Temple's bound with a proved gap for a 16-site piece of the square lattice in the Hubbard model

The sites, with one orbital each, lie on a square grid:

 1   2   3
 4   5   6   7   8
     9  10      11
    12  13  14  15
            16

The 20 nearest-neighbour bonds are 1–2–3, 4–5–6–7–8, 9–10, 12–13–14–15, 1–4, 2–5, 3–6, 5–9, 6–10, 8–11, 9–12, 10–13, 11–15 and 14–16. The Hamiltonian is H = −t Σ hᵢⱼ + U Σ nᵢ↑nᵢ↓, where hᵢⱼ = Σσ (c†ᵢσ cⱼσ + h.c.) hops along a bond. Here t = 1 and U = 2, so energies are in units of t.

With four electrons and total spin 0, this finite lattice model has 5,440 multiplets, with energies E₀ ≤ E₁ ≤ …. We bound E₀ from both sides, using only products of the Hamiltonian with vectors.

Bounds are rounded outwards: lower ones (including Temple's ρ) down, and upper ones (the mean energies) up. Differences and percentages come from the printed numbers.

Temple's inequality says that a state with mean energy m and variance σ² gives E₀ ≥ m − σ²/(ρ − m), provided that m < ρ ≤ E₁. It follows from ⟨(H − E₀)(H − ρ)⟩ ≥ 0. A Ritz value for E₁ is an upper bound, so it can't serve as ρ. But the repulsion is positive, so no level Eⱼ falls as U grows, and at U = 0 all are known. The one-electron levels are ±2.8823, ±2.1294, ±1.7436, ±1.5517, ±1.0529, ±0.5479, ±0.5096 and ±0.2048. Listing their occupations from the lowest up, the free singlets begin:

level | occupations | energy
E₀ | 22 | −10.0234
E₁ | 211 | −9.6376
E₂ | 2101 | −9.4457
E₃ | 202 | −9.2518
E₄ | 2011 | −9.0599
E₅ | 21001 | −8.9469

The free E₁ gives ρ = −9.638, but at U = 2 the best trial state has m = −9.5388423, which is above it. So start from E₃ ≥ −9.252 and raise U in steps, with the start and the steps planned from the numerical low spectrum up to the final U. Eⱼ ≥ x means that at most j levels lie below x, so finding i of them in a window under x leaves at most j − i below the window, there and at all larger U. Residuals verify each value to 10⁻⁴ (0.04 s in all, without the planning).

U | known | eigenvalues found below that | conclusion
0.55 | E₃ ≥ −9.252 | −9.2638 | E₂ ≥ −9.264
1.75 | E₂ ≥ −9.264 | −9.2723 | E₁ ≥ −9.273

So ρ = −9.273 is valid at U = 2, whereas such a chain from E₂ is estimated to end near −9.45. The trial states are Lanczos vectors grown from the free ground singlet, which has Σ⟨nᵢ↑nᵢ↓⟩ = 0.0090 + 0.0354 + 2×0.0094 + 0.0629 + 0.0343 + 0.0009 + 0.0002 + 0.0184 + 0.0300 + 0.0011 + 0.0127 + 0.0623 + 0.0436 + 0.0076 + 0.0020 = 0.3392, and so m ≈ −10.0234 + 2×0.3392. The tridiagonal matrix begins with −9.35, −1.99, −2.02, 1.88, 1.73 on its diagonal and 1.04, 2.87, 4.39, 6.25 beside it. Lehmann's bound is Temple's for the vector of the same Krylov space that makes it highest. Widths are shares of the 0.194 that m gains in all.

Lanczos steps | m ≥ E₀ | σ² | ρ − m | Temple | width | Lehmann | width
0 | −9.345 | 1.08 | 0.072 | −24.4 | 7760% | −24.4 | 7760%
1 | −9.489 | 0.155 | 0.216 | −10.21 | 372% | −10.13 | 330%
2 | −9.513 | 0.0719 | 0.240 | −9.82 | 158% | −9.71 | 102%
3 | −9.522 | 0.0395 | 0.249 | −9.69 | 87% | −9.607 | 44%
4 | −9.528 | 0.0225 | 0.255 | −9.617 | 46% | −9.570 | 22%
6 | −9.533 | 0.00833 | 0.260 | −9.566 | 17% | −9.547 | 7.2%
8 | −9.5362 | 0.00401 | 0.2632 | −9.552 | 8.1% | −9.5408 | 2.4%
10 | −9.5376 | 0.00289 | 0.2646 | −9.549 | 5.9% | −9.5396 | 1.0%
12 | −9.53843 | 0.00120 | 0.26543 | −9.5430 | 2.4% | −9.53915 | 0.37%
15 | −9.538783 | 0.000164 | 0.265783 | −9.53941 | 0.32% | −9.53895 | 0.086%
20 | −9.5388423 | 0.0000077 | 0.2658423 | −9.538872 | 0.015% | −9.538854 | 0.0060%

Taking E₀ ≈ −9.5388423, after three steps the upper bound is off by 0.017 and Temple's by 0.15. The inequality allows the admixed states to sit at ρ, 0.266 above E₀, while their typical excitation energy σ²/(m − E₀) is 0.0395/0.017 ≈ 2.3. The numerical E₁ ≈ −9.235 in place of ρ would narrow Temple's last bracket by a factor of 1.14. Temple's last bound is −9.538872, and Lehmann's best gives −9.538854 ≤ E₀ ≤ −9.5388423. This singlet is nondegenerate, with the next at least 0.2658423 higher.